Rydberg blockade on a 9-site fragment of the body-centred cubic lattice, at detuning Δ = 6

Among 9 atoms, the blockaded pairs are 1–3, 1–4, 1–5, 1–6, 2–5, 2–6, 3–7, 3–9, 4–8, 4–9, 5–9, 6–9. No such pair may be doubly excited. In units of half the Rabi frequency, H = −Σ σˣᵢ − Δk on the allowed configurations, where k counts excited atoms and Δ = 6. Bound the lowest energy E₀.

Bounds, including those on Hψ/ψ, ⟨k⟩ and the cliques' levels, are rounded outwards (lower ones down, upper ones up). Widths come from the printed bounds.

Keeping the blockade only inside the cliques {1,5}, {2}, {3,7}, {4,8}, {6,9} enlarges the space, which can only lower the energy. Each clique is then a superatom whose drive grows as √size, with lowest level −(6 + √(36 + 4×2))/2 > −6.317 and −(6 + √(36 + 4×1))/2 > −6.163, so E₀ ≥ −4×6.317 − 6.163 = −31.431.

Off-diagonal elements are ≤ 0, so E₀ ≥ min Hψ/ψ for any ψ > 0 (Barta). The N(k) configurations with k excitations leave at most F(k) atoms free to be excited. Take ψ = 3.4ᵏ. Then Hψ/ψ (last column) is lowest for an excited set that leaves the most free:
k | N | such a set | its free atoms | F | −k/3.4 − 6k − 3.4F ≥
0 | 1 | {} | {1…9} | 9 | −30.6
1 | 9 | {7} | {1,2,4,5,6,8,9} | 7 | −30.1
2 | 24 | {7,8} | {1,2,5,6,9} | 5 | −29.59
3 | 25 | {1,2,7} | {8,9} | 2 | −25.69
4 | 9 | {1,2,7,8} | {9} | 1 | −28.58
5 | 1 | {1,2,7,8,9} | {} | 0 | −31.48
So this ψ gives E₀ ≥ −31.48. From above, ψ = 10.7ᵏ weights the rows by N×114.49ᵏ, mostly k = 4 (7.3%) and k = 5 (92.5%). The unrounded weights give ⟨k⟩ ≥ 4.9236, so E₀ ≤ −(6 + 2/10.7)⟨k⟩ ≤ −30.46.

Now let ψ be any function of k. Barta gives E₀ ≥ −30.82 if every ratio r(k) = ψ(k+1)/ψ(k) has F(k)r(k) ≤ 30.82 − 6k − k/r(k−1). Rounding each down:
  r(0) = 30.82/9 → 3.424
  r(1) = (30.82 − 6 − 1/3.424)/7 → 3.503
  r(2) = (30.82 − 12 − 2/3.503)/5 → 3.649
  r(3) = (30.82 − 18 − 3/3.649)/2 → 5.998
  r(4) = (30.82 − 24 − 4/5.998)/1 → 6.153
and finally 30.82 − 30 − 5/6.153 ≈ 0.0074 ≥ 0. This is a tridiagonal eigenproblem with squared off-diagonals (k+1)F(k) = 9, 14, 15, 8, 5. Rayleigh's upper bound replaces F(k) by its mean (k+1)N(k+1)/N(k), giving 9, 2²×24/9 ≈ 10.7, 3²×25/24 ≈ 9.38, 4²×9/25 ≈ 5.76, 5²×1/9 ≈ 2.78.

Or each excited atom brings its own factor:
atoms | neighbours | factor | true occupation ≈
7, 8 | 7: {3} | 5.71 | 0.97
2 | 2: {5,6} | 5.71 | 0.97
3, 4 | 3: {1,7,9} | 0.58 | <0.0001
5, 6 | 5: {1,2,9} | 0.58 | <0.0001
1, 9 | 1: {3,4,5,6} | 5.71 | 0.97
Of the 69 configurations, none is worse than the first of these three:
  {3,4,5,6} excited, none free: −24 − 4/0.58 ≥ −30.897
  {1,2,7,8,9} excited, none free: −30 − 5/5.71 ≥ −30.876
  none excited, all free: −5×5.71 − 4×0.58 ≥ −30.870
So E₀ ≥ −30.897, against −31.48 with one factor.

Barta's and Rayleigh's bounds, each optimized separately, with parameters counted after symmetry and widths relative to the 0.811393 that driving provably gains below −30:
  ψ(k), from the two tridiagonal eigenvalues (5 parameters): [−30.8135, −30.4643], 43%
  a factor per excited atom (5 parameters): [−30.8757, −30.8113], 7.9%
  × a function of k (9 parameters): [−30.81155, −30.81139], 0.020%
  × a factor per free atom (13 parameters): [−30.811410, −30.811393], 0.0021%
  × second-neighbour pair factors (18 parameters): [−30.811397, −30.811393], <0.001%
  eigenvector (all 69 configurations): [−30.811394, −30.811393]

Eigenvectors also give E₀ ≥ −29.5948 at Δ = 5.75 and −32.0306 at 6.25. By concavity in Δ, the ground state's ⟨k⟩ lies between 4(30.811393 − 29.5948) = 4.866372 and 4(32.0306 − 30.811393) = 4.876828. So a measurement finds the one maximum independent set with probability ≥ ⟨k⟩ − 4 ≥ 0.866372 (numerically 0.88).